Stability against breakup of t K⁺ p̄ π⁻

Four point charges move in continuous three-dimensional space, with H = Σ pᵢ²/2mᵢ + Σᵢ<ⱼ qᵢqⱼ/rᵢⱼ and ħ = 1. Particles 1 to 4 are t, p̄, K⁺, π⁻, with charges +1, −1, +1, −1 and masses 26.58, 8.88, 4.672, 1.321 in muon masses, so that energies are in muonic hartree. Only Coulomb forces act, and nothing decays. E is the bottom of the spectrum, at zero total momentum. Labels such as 12 name groups of particles. Is there a bound state, and by how much?

All bounds are rounded outwards (lower ones down, upper ones up). Percentages come from the printed numbers and, except the first trial function's, are rounded down.

By the HVZ theorem the continuum starts at the lowest breakup into two fragments. A trial energy proves binding only against lower bounds on those. A fragment with no attraction counts as 0, and a pair with attraction −g/r and ν = 1/mᵢ + 1/mⱼ has −g²/(2ν). Triples are bounded below by a verified local energy (Barta) or by their pairs. Upper bounds come from Gaussians or from their own breakups. Rounded outwards:
12 (t p̄): g = 1, ν = 1/26.58 + 1/8.88, energy [−3.328122, −3.328121]
14 (t π⁻): g = 1, ν = 1/26.58 + 1/1.321, energy [−0.629228, −0.629227]
23 (p̄ K⁺): g = 1, ν = 1/8.88 + 1/4.672, energy [−1.530673, −1.530672]
34 (K⁺ π⁻): g = 1, ν = 1/4.672 + 1/1.321, energy [−0.514911, −0.514910]
123 (t p̄ K⁺): [−3.333600, −3.328121], not shown to be below its pair 12
124 (t p̄ π⁻): [−3.334080, −3.328121], not shown to be below its pair 12
134 (t K⁺ π⁻): [−0.642725, −0.640189], at least 1.7% below its pair 14
234 (p̄ K⁺ π⁻): [−1.533240, −1.530672], not shown to be below its pair 23

The breakups are:
fragments | their charges | energy
12 + 34 | 0, 0 | [−3.843033, −3.843031]
124 + 3 | −1, +1 | [−3.334080, −3.328121]
123 + 4 | +1, −1 | [−3.333600, −3.328121]
14 + 23 | 0, 0 | [−2.159901, −2.159899]
234 + 1 | −1, +1 | [−1.533240, −1.530672]
134 + 2 | +1, −1 | [−0.642725, −0.640189]
13 + 24 | +2, −2 | 0
The lowest is 12 + 34.

A first trial function is exp(−Σ aᵢⱼrᵢⱼ²), with a₁₂ = 13, a₁₄ = 0.0033, a₂₃ = 0.018, a₃₄ = 0.30 and the rest zero. Its kinetic energy is (3/2)Σaν ≈ (3/2)(13 × 0.1502 + 0.0033 × 0.7946 + 0.018 × 0.3267 + 0.30 × 0.9710) ≈ 3.38. Each ⟨1/r⟩ is √(8/(πΩ)), where Ω is the pair's resistance in a network of conductances aᵢⱼ: Ω₁₂ = 0.07691, Ω₁₃ = 47.08, Ω₁₄ = 49.36, Ω₂₃ = 47.03, Ω₂₄ = 49.31, Ω₃₄ = 3.303. The potential energy is −5.754 + 0.2326 − 0.2271 − 0.2327 + 0.2272 − 0.8780 ≈ −6.63. The total, about −3.25, is 15% short of −3.843033.

Sums of such Gaussians, with every aᵢⱼ locally optimized as a random search adds terms, under a growing cap on their widths, give in ball arithmetic the upper bounds U. Margins are relative, and rounded down.
Gaussians | U | margin below −3.843033 | seconds
1 | −3.2581 | −15.3% | 0.2
3 | −3.7226 | −3.14% | 0.7
8 | −3.8324 | −0.277% | 1.9
20 | −3.842105 | −0.0242% | 4.2
60 | −3.842873 | −0.00417% | 7.7
200 | −3.842951 | −0.00214% | 21

The best U stays 8.0×10⁻⁵ above the fragments' upper bound, with ⟨r₂₄⟩ = 54 in the last trial state. So no binding is found, though these bounds don't exclude it. A separate splitting of H into triples gives E ≥ −3.916, so the binding energy is at most 0.0730.